Rydberg blockade on a square orthobicupola, at detuning Δ = 0

Among 16 atoms, the blockaded pairs are the path 1–2–…–8, 1–8, 1–9, 1–13, 2–9, 2–13, 3–10, 3–14, 4–10, 4–14, 5–11, 5–15, 6–11, 6–15, 7–12, 7–16, 8–12, 8–16, 9–10, 9–12, 10–11, 11–12, 13–14, 13–16, 14–15, 15–16. No such pair may be doubly excited. In units of half the Rabi frequency, H = −Σ σˣᵢ − Δk on the allowed configurations, where k counts excited atoms and Δ = 0. Bound the lowest energy E₀.

Bounds, including those on Hψ/ψ, ⟨k⟩ and the cliques' levels, are rounded outwards (lower ones down, upper ones up). Widths come from the printed bounds.

Keeping the blockade only inside the cliques {1,2,9}, {3,4,10}, {5,6,15}, {7,8,16}, {11,12}, {13,14} enlarges the space, which can only lower the energy. Each clique is then a superatom whose drive grows as √size, with lowest level −√3 > −1.733 and −√2 > −1.415, so E₀ ≥ −4×1.733 − 2×1.415 = −9.762.

Off-diagonal elements are ≤ 0, so E₀ ≥ min Hψ/ψ for any ψ > 0 (Barta). The N(k) configurations with k excitations leave at most F(k) atoms free to be excited. Take ψ = 0.61ᵏ. Then Hψ/ψ (last column) is lowest for an excited set that leaves the most free:
k | N | such a set | its free atoms | F | −k/0.61 − 0.61F ≥
0 | 1 | {} | {1…16} | 16 | −9.76
1 | 16 | {1} | {3…7,10,11,12,14,15,16} | 11 | −8.35
2 | 88 | {1,12} | {3,4,5,6,10,14,15,16} | 8 | −8.16
3 | 200 | {1,12,16} | {3,4,5,6,10,14} | 6 | −8.58
4 | 182 | {1,6,12,16} | {3,4,10,14} | 4 | −9
5 | 56 | {1,10,12,14,16} | {5,6} | 2 | −9.42
6 | 8 | {1,5,10,12,14,16} | {} | 0 | −9.84
So this ψ gives E₀ ≥ −9.84. From above, ψ = 0.55ᵏ weights the rows by N×0.3025ᵏ ≈ 1, 4.84, 8.05, 5.54, 1.52, 0.142, 0.00613. The unrounded weights give ⟨k⟩ ≥ 2.1039, so E₀ ≤ −(2/0.55)⟨k⟩ ≤ −7.65.

Now let ψ be any function of k. Barta gives E₀ ≥ −8.61 if every ratio r(k) = ψ(k+1)/ψ(k) has F(k)r(k) ≤ 8.61 − k/r(k−1). Rounding each down:
  r(0) = 8.61/16 → 0.538
  r(1) = (8.61 − 1/0.538)/11 → 0.613
  r(2) = (8.61 − 2/0.613)/8 → 0.668
  r(3) = (8.61 − 3/0.668)/6 → 0.686
  r(4) = (8.61 − 4/0.686)/4 → 0.694
  r(5) = (8.61 − 5/0.694)/2 → 0.702
and finally 8.61 − 6/0.702 ≈ 0.063 ≥ 0. This is a tridiagonal eigenproblem with squared off-diagonals (k+1)F(k) = 16, 22, 24, 24, 20, 12. Rayleigh's upper bound replaces F(k) by its mean (k+1)N(k+1)/N(k), giving 16, 2²×88/16 ≈ 22.0, 3²×200/88 ≈ 20.5, 4²×182/200 ≈ 14.6, 5²×56/182 ≈ 7.69, 6²×8/56 ≈ 5.14.

Or each excited atom brings its own factor:
atoms | neighbours | factor | true occupation ≈
1…8 | 1: {2,8,9,13} | 0.5 | 0.12
9…16 | 9: {1,2,10,12} | 0.71 | 0.15
Of the 551 configurations, none is worse than the first of these three:
  none excited, all free: −8×0.5 − 8×0.71 ≥ −9.680
  {3,7,9,11,13,15} excited, none free: −2/0.5 − 4/0.71 ≥ −9.634
  {3,8,9,13} excited, {5,6,11,15} free: −2/0.5 − 2/0.71 − 2×0.5 − 2×0.71 ≥ −9.237
So E₀ ≥ −9.680, against −9.84 with one factor.

Barta's and Rayleigh's bounds, each optimized separately, with parameters counted after symmetry and widths relative to the 7.7474 that driving provably gains:
  ψ(k), from the two tridiagonal eigenvalues (6 parameters): [−8.6057, −7.6770], 12%
  a factor per excited atom (2 parameters): [−9.6569, −7.6586], 26%
  × a function of k (7 parameters): [−8.5481, −7.6818], 11%
  × a factor per free atom (9 parameters): [−7.9898, −7.7375], 3.3%
  × second-neighbour pair factors (14 parameters): [−7.8766, −7.7403], 1.8%
  eigenvector (all 551 configurations): [−7.7475, −7.7474]

Elsewhere ψ(k) gives [−3.25, −3.21] at Δ = −4, [−16.40, −14.28] at Δ = 2 and [−120.60, −120.25] at Δ = 20. For large Δ the ends approach −6Δ − 12/Δ and −6Δ − 5.14/Δ.